Bose–Hubbard model on the ABB chain at filling 3

Each site of the infinite ABB chain (the pattern A, B, B repeats) holds any number of bosons, n = b†b. An A site (1/3 of all) has 2 AB bonds, and a B site has 1 AB bond and 1 BB bond.
H = −Σ_AB K_ij − 2 Σ_BB K_ij + Σ u_i, with K_ij = b_i†b_j + h.c. and u = 30n(n − 1), to which B sites add 10n.
Bound e, the lowest energy per site at mean density ⟨n⟩ = 3.

Bounds and percentage ranges are rounded outwards (lower ends down, upper ends up). Gaps and other percentages come from the printed numbers.

Anderson's bound writes H as a sum of overlapping cluster Hamiltonians h, each at least its lowest level. A chemical potential handles the density: replacing u by v = u − 140n shifts e by −420. Each h conserves N = Σ n, so small N can be diagonalized (levels at or near the minimum are rounded down, to certified floors). For the tail of large N, h is bounded by a sum of one-site floors, since ±K_ij ≤ n_i + n_j.
An AB bond, from A to B, has h = −K₁₂ + ½v₁ + (1/3)v₂. For N = 0…6 the lowest levels are 0, −70.0374, −113.8898, −153.6584, −177.2603, −187.9901, −190.93292. For whole n the floor is 15n² − 86n ≥ 20n − 184 on A and 10n² − (163/3)n ≥ 20n − 412/3 on B, so h ≥ 20N − 964/3, which is at least −181.33334 from N = 7 on.
A BB bond has h = −2K₁₂ + (2/3)(v₁ + v₂). On |3, 3⟩, |4, 2⟩, |5, 1⟩, |6, 0⟩ (symmetrized) it is [−280, −4√6, 0, 0; −4√6, −240, −2√10, 0; 0, −2√10, −120, −2√6; 0, 0, −2√6, 80]. For N = 0…6 the lowest levels are 0, −88.6667, −173.7294, −224.1426, −267.8354, −279.7042, −282.2837. For whole n the floor is 20n² − (326/3)n ≥ 30n − 236 on each end, so h ≥ 30N − 472, which is at least −262 from N = 7 on.
So e ≥ 420 + 2/3 × (−190.93292) + 1/3 × (−282.2837) ≥ 198.6168.

For the star of bonds around an A site, let h be 0.97u − 150.2n at the centre, plus the mean of 0.06u − 9.4n − 1.1K over its 2 AB neighbours. For N = 0…13 the lowest levels are 0, −150.2041, −242.2138, −276.0616, −280.6027, −285.0102, −287.8186, −290.3739, −291.4445, −292.15653, −291.4851, −290.3623, −287.9456, −284.9962. For whole n the floor is 29.1n² − 180.4n ≥ 3n − 288.3 on the centre and 0.9n² − 5.85n ≥ 3n − 21.75 on each of 2 tips, so h ≥ 3N − 331.8, which is at least −289.8 from N = 14 on.
For the star of bonds around a B site, let h be 0.79u − 122.1n at the centre, plus 0.015u − 1.75n − 0.45K for its AB neighbour, plus 0.18u − 26.9n − K for its BB neighbour. For N = 0…13 the lowest levels are 0, −114.213, −181.0541, −206.6628, −226.5912, −240.5645, −244.1685, −245.9854, −246.898, −246.91018, −246.0243, −244.2425, −241.5681, −238.0066. For whole n the floor is 23.7n² − 139.35n ≥ 4.5n − 218.25 on the centre, 0.45n² − 2.65n ≥ 4.5n − 28.4 on one tip and 5.4n² − 31.5n ≥ 4.5n − 59.4 on one tip, so h ≥ 4.5N − 306.05, which is at least −243.05 from N = 14 on.
The stars add up to H with u replaced by u − 153.7n, so e ≥ 461.1 + 1/3 × (−292.15653) + 2/3 × (−246.91018) ≥ 199.1077.

Trial states bound e from above. The best Gutzwiller product of one-site states that was found has n = 3. On-site energy 200 and hopping 0 give e ≤ 200.0000. Products of clusters of 2 and 1 sites, holding all the BB bonds, give 199.4789. A pair gas starts from n = 3 everywhere, with energy 200. Exciting a bond to the normalized first-order correction to its two sites costs Δ = 56.757 and 60, with matrix element τ = 4.8323 and 4√6 on AB and BB bonds. Let ψ be the square root of a distribution that excites disjoint bonds with weight y² each, y = 0.082 and 0.16. As ψ ≥ 0 and no off-diagonal element of H is positive, other hops can be dropped, and a bond that is excited with probability w adds at most w(Δ − 2τ/y). The monomer–dimer recursion gives w ≥ 0.0064723 and 0.024638. With 2/3 and 1/3 bonds per site that adds at most −0.7767, so e ≤ 199.2233. Matrix-product states of bond dimension 2, 4, 8 and 12 give 199.5740, 199.2028, 199.2026 and 199.2022.

In the table, a cluster's bonds first have equal weights within a class, each with its share of its ends. Then each u, n and bond gets its own weight. The chemical potential is optimized for every entry. Sectors up to the listed N are certified one by one, on symmetric states, which hold the lowest level by Perron–Frobenius. Gaps from the reweighted bounds to 199.2022 are relative to T = 1.57, the size of the hopping energy in the matrix-product state.
clusters | sites | N ≤ | states in the largest sector | e ≥ (equal) | e ≥ (reweighted) | gap | seconds
bonds | 2, 2 | 24 | 25 | 198.6183 | 198.6333 | 36% | 0.3
stars | 3, 3 | 12 | 91 | 198.9599 | 199.1093 | 5.9% | 0.4
4 consecutive sites | 4, 4 | 25 | 3276 | 199.0711 | 199.1859 | 1.0% | 7
5 consecutive sites | 5, 5 | 30 | 46376 | 199.0995 | 199.1962 | 0.38% | 200

Once averaged over the lattice's symmetries, a state has the same ⟨n⟩, ⟨u⟩ and ⟨K⟩ throughout each class, and reweighting exploits that. The optimum of the equally weighted 5 consecutive sites has these uncertified averages:
part | averages | its best share of the class's u or K
α: 1 B site of degree 1 | ⟨n⟩ = 3.00, ⟨u⟩ = 209.79 | <0.01
β: 1 A site of degree 2 | ⟨n⟩ = 3.01, ⟨u⟩ = 181.77 | 0.68
γ: 1 B site of degree 2 | ⟨n⟩ = 3.00, ⟨u⟩ = 210.45 | 0.49
δ: 1 B site of degree 2 | ⟨n⟩ = 2.99, ⟨u⟩ = 210.31 | 0.36
ε: 1 A site of degree 1 | ⟨n⟩ = 3.01, ⟨u⟩ = 181.27 | 0.01
1 AB bond α–β | ⟨K⟩ = 1.21 | 0.17
1 AB bond β–γ | ⟨K⟩ = 0.89 | 0.42
1 BB bond γ–δ | ⟨K⟩ = 1.46 | 0.85
1 AB bond δ–ε | ⟨K⟩ = 1.18 | 0.18
ζ: 2 B sites of degree 1 | ⟨n⟩ = 3.00, ⟨u⟩ = 211.41 | <0.01
η: 2 B sites of degree 2 | ⟨n⟩ = 2.99, ⟨u⟩ = 210.38 | 0.15
κ: 1 A site of degree 2 | ⟨n⟩ = 3.01, ⟨u⟩ = 181.32 | 0.31
2 BB bonds ζ–η | ⟨K⟩ = 1.75 | 0.15
2 AB bonds η–κ | ⟨K⟩ = 0.88 | 0.23
After reweighting, ⟨u⟩ = 209.84 to 210.59 on B sites, ⟨u⟩ = 181.04 to 181.21 on A sites, ⟨K⟩ = 0.84 on AB bonds and ⟨K⟩ = 1.55 on BB bonds. Leaving the weights of n, of u or of the bonds unoptimized gives 199.1257, 199.1210 or 199.1695. With all weights free, also making equivalent sites agree on every P(n) up to n = 6 gives 199.1976. Thus 199.1976 ≤ e ≤ 199.2022, and the Gutzwiller bound is too high by 50% to 52% of T.

With the hopping scaled by s, using reweighted stars:
s | e ≥ | Gutzwiller e ≤ | its largest |⟨b⟩|
1/4 | 199.9478 | 200.0000 | 0
1/2 | 199.7859 | 200.0000 | 0
3/4 | 199.5078 | 200.0000 | 0
5/4 | 198.5898 | 200.0000 | 0
3/2 | 197.9519 | 200.0000 | 0
2 | 196.3465 | 199.4741 | 0.92
As e is concave in s, the true hopping energy at s = 1 is at least (198.5898 − 199.2022)/0.25 = −2.4496 and at most (199.2022 − 199.5078)/0.25 = −1.2224.